Is there a complete gap above band 1 of a body-centred tetragonal lattice with space group I4̄m2?

An atom in the infinite continuum has H = −∇² + V with

V = −(cos x cos z + cos y cos z) + 1.5 (cos x sin z − cos y sin z).

The coordinates are the phases bᵢ·r of the conventional cell's reciprocal basis, so ∇² = ∂x² + ∂y² + 0.75∂z², with energies in units of ħ²b₁²/2m. Reciprocal vectors G = (h, j, l) have integer entries with h + j + l even, and |G|² = h² + j² + 0.75l². Bound Δ = min E₂(k) − max E₁(k), over the whole Brillouin zone of the primitive cell.

Bounds are rounded outwards (lower ones down, upper ones up), and squared distances are rounded up. Percentages and bounds on Δ come from the printed numbers, unless marked “before rounding” or “by slope”.

Term by term V ≥ −(1×2 + 1.5×2) = −5, and subdividing the cell proves V ≥ v = −3.01. Treated as separate oscillators (uncertified), the wells give Δ ≈ 0.49.

well at (in units of π) | per primitive cell | V | curvatures κ | quanta √(2κ) | lowest level
(1, 0, 1/2) | 1 | −3.00 | 1.50, 1.50, 2.25 | 1.73, 1.73, 2.12 | −0.21
(0, 0, 0) | 1 | −2.00 | 1.00, 1.00, 1.50 | 1.41, 1.41, 1.73 | 0.28

Symmetry and time reversal leave 1/16 of the zone, a polyhedron with corners Γ = (0, 0, 0), (1/2, 1/2, 0), (1/2, 1/2, 1/2), (0, 0, 1), (7/8, 0, 0), (1/8, 0, 1), (7/8, 1/8, 0) and (1/8, 1/8, 1), where |k|² ≤ 25/32. Plane waves up to a cutoff give upper bounds. On the rest H(k) ≥ d(G) = (|G| − |k|max)² − 3.01. If every d exceeds 0.5, subtracting Σ V|G⟩⟨G|V/(d − 0.5) over them (Schur) gives a lower matrix, whose levels below 0.5 are lower bounds at every k. Where a coarse search puts the edges, the two matrices give:

G² up to | waves | least d | E₁ at (0, 0, 1) | E₂ at (1/2, 1/2, 0)
5 | 27 | (√5.75 − 0.884)² − 3.01 ≈ −0.7 | ≤ −0.459, no lower bound | ≤ −0.053, no lower bound
8 | 63 | (√9.75 − 0.884)² − 3.01 ≈ 2.0 | [−0.562, −0.544] | [−0.177, −0.160]
14 | 145 | (√15.75 − 0.884)² − 3.01 ≈ 6.5 | [−0.55014, −0.54930] | [−0.16485, −0.16469]

With 145 waves, the symmetry points and corners show that Δ ≤ −0.164 + 0.551 = 0.387:

k | levels for V = 0 | E₁ | E₂
Γ | 0, 7/4 (×8) | [−0.780, −0.779] | [0.401, 0.402]
(1/2, 0, 1/2) | 7/16 (×2) | [−0.640, −0.639] | [−0.047, −0.045]
(1/2, 1/2, 0) | 1/2 (×2) | [−0.589, −0.587] | [−0.165, −0.164]
(1/2, 1/2, 1/2) | 11/16 (×4) | [−0.586, −0.584] | [−0.152, −0.150]
(0, 0, 1) | 3/4 (×2) | [−0.551, −0.549] | [−0.069, −0.068]
(7/8, 0, 0) | 0.77 (×3) | [−0.554, −0.552] | [−0.076, −0.075]
(7/8, 1/8, 0) | 25/32 (×4) | [−0.556, −0.555] | [−0.085, −0.083]

In between, use that H(k) − |k|² is affine in k. Cut the domain into five cells and freeze the lowest state of each centre. Its energy is at least E₁ and convex in k, so the corners prove E₁ ≤ −0.239:

corners | top Ritz value there
Γ, (0, 0, 1), (1/8, 0, 1), (1/8, 1/8, 1) | −0.414, −0.465, −0.464, −0.456
Γ, (1/2, 1/2, 0), (1/2, 1/2, 1/2), (7/8, 1/8, 0) | −0.521, −0.510, −0.405, −0.331
Γ, (1/2, 1/2, 1/2), (1/8, 0, 1), (1/8, 1/8, 1) | −0.479, −0.387, −0.403, −0.417
Γ, (1/2, 1/2, 1/2), (7/8, 0, 0), (1/8, 0, 1) | −0.553, −0.400, −0.239, −0.272
Γ, (1/2, 1/2, 1/2), (7/8, 0, 0), (7/8, 1/8, 0) | −0.456, −0.372, −0.397, −0.406

For E₂, cut the domain afresh, and in each cell add to the lower matrix a large multiple of the projector on the centre's lowest state. That has rank one, so the least eigenvalue μ is still at most E₂. For any point c, μ − |k − c|² is concave in k, so its least value at the corners bounds the whole cell. With rounded entries this gives E₂ ≥ −0.501:

corners | μ there | c | squared distance to c | least difference
Γ, (0, 0, 1), (1/8, 0, 1), (1/8, 1/8, 1) | 0.351, −0.120, −0.126, −0.132 | (0.09, 0.09, 0.81) | 0.509, 0.044, 0.037, 0.030 | −0.164
Γ, (1/2, 1/2, 0), (1/2, 1/2, 1/2), (7/8, 1/8, 0) | 0.347, −0.212, −0.196, −0.133 | (0.63, 0.37, 0.23) | 0.574, 0.074, 0.089, 0.160 | −0.293
Γ, (1/2, 1/2, 1/2), (1/8, 0, 1), (1/8, 1/8, 1) | 0.368, −0.225, −0.149, −0.153 | (0.34, 0.28, 0.72) | 0.583, 0.111, 0.184, 0.130 | −0.336
Γ, (1/2, 1/2, 1/2), (7/8, 0, 0), (1/8, 0, 1) | 0.376, −0.232, −0.164, −0.180 | (0.5, 0, 0.51) | 0.446, 0.251, 0.336, 0.321 | −0.501
Γ, (1/2, 1/2, 1/2), (7/8, 0, 0), (7/8, 1/8, 0) | 0.327, −0.202, −0.115, −0.129 | (0.66, 0.29, 0.29) | 0.583, 0.103, 0.194, 0.137 | −0.309

Conversely, E₁ ≥ −0.55014 at (0, 0, 1) and E₂ ≤ −0.16469 at (1/2, 1/2, 0), so Δ ≤ 0.38545. The slack is the distance to that, as a share of its size. Now bisect the worst cell repeatedly, each half keeping its parent's bound if that is better. Here the corner values and distances aren't rounded. For comparison, the last column uses only that √(E + 3.01) has slope at most 1 in k, with at least as many cells.

cells | max E₁ ≤ | min E₂ ≥ | Δ ≥ | slack | time | Δ ≥, by slope
5 + 5 | −0.239 | −0.500 | −0.261 | 168% | 0.3 s | −3.702
8 + 8 | −0.345 | −0.334 | 0.011 | 97% | 0.5 s | −3.270
40 + 40 | −0.440 | −0.223 | 0.217 | 44% | 3.2 s | −1.689
200 + 200 | −0.537 | −0.167 | 0.370 | 4.0% | 16 s | −0.690
800 + 800 | −0.54930 | −0.16485 | 0.38445 | 0.26% | 57 s | −0.197

So 0.38445 ≤ Δ ≤ 0.38545, and the gap is complete. Before rounding, the cutoff's uncertainty in the two levels behind the upper bound makes up nearly all of this interval. The cells that could still hold the edges are too spread out to locate them. The oscillator estimate is about 1.3 times the gap.

The same proof at other depths gives:

V scaled by | max E₁ | min E₂ | Δ
0.25 | [0.559, 0.568] | [0.437, 0.443] | [−0.131, −0.116]
0.5 | [0.234, 0.244] | [0.287, 0.292] | [0.043, 0.058]
0.75 | [−0.140, −0.130] | [0.079, 0.082] | [0.209, 0.222]
1 | [−0.55014, −0.54930] | [−0.16485, −0.16469] | [0.38445, 0.38545]

The gap opens between 0.25 and 0.5 times this depth.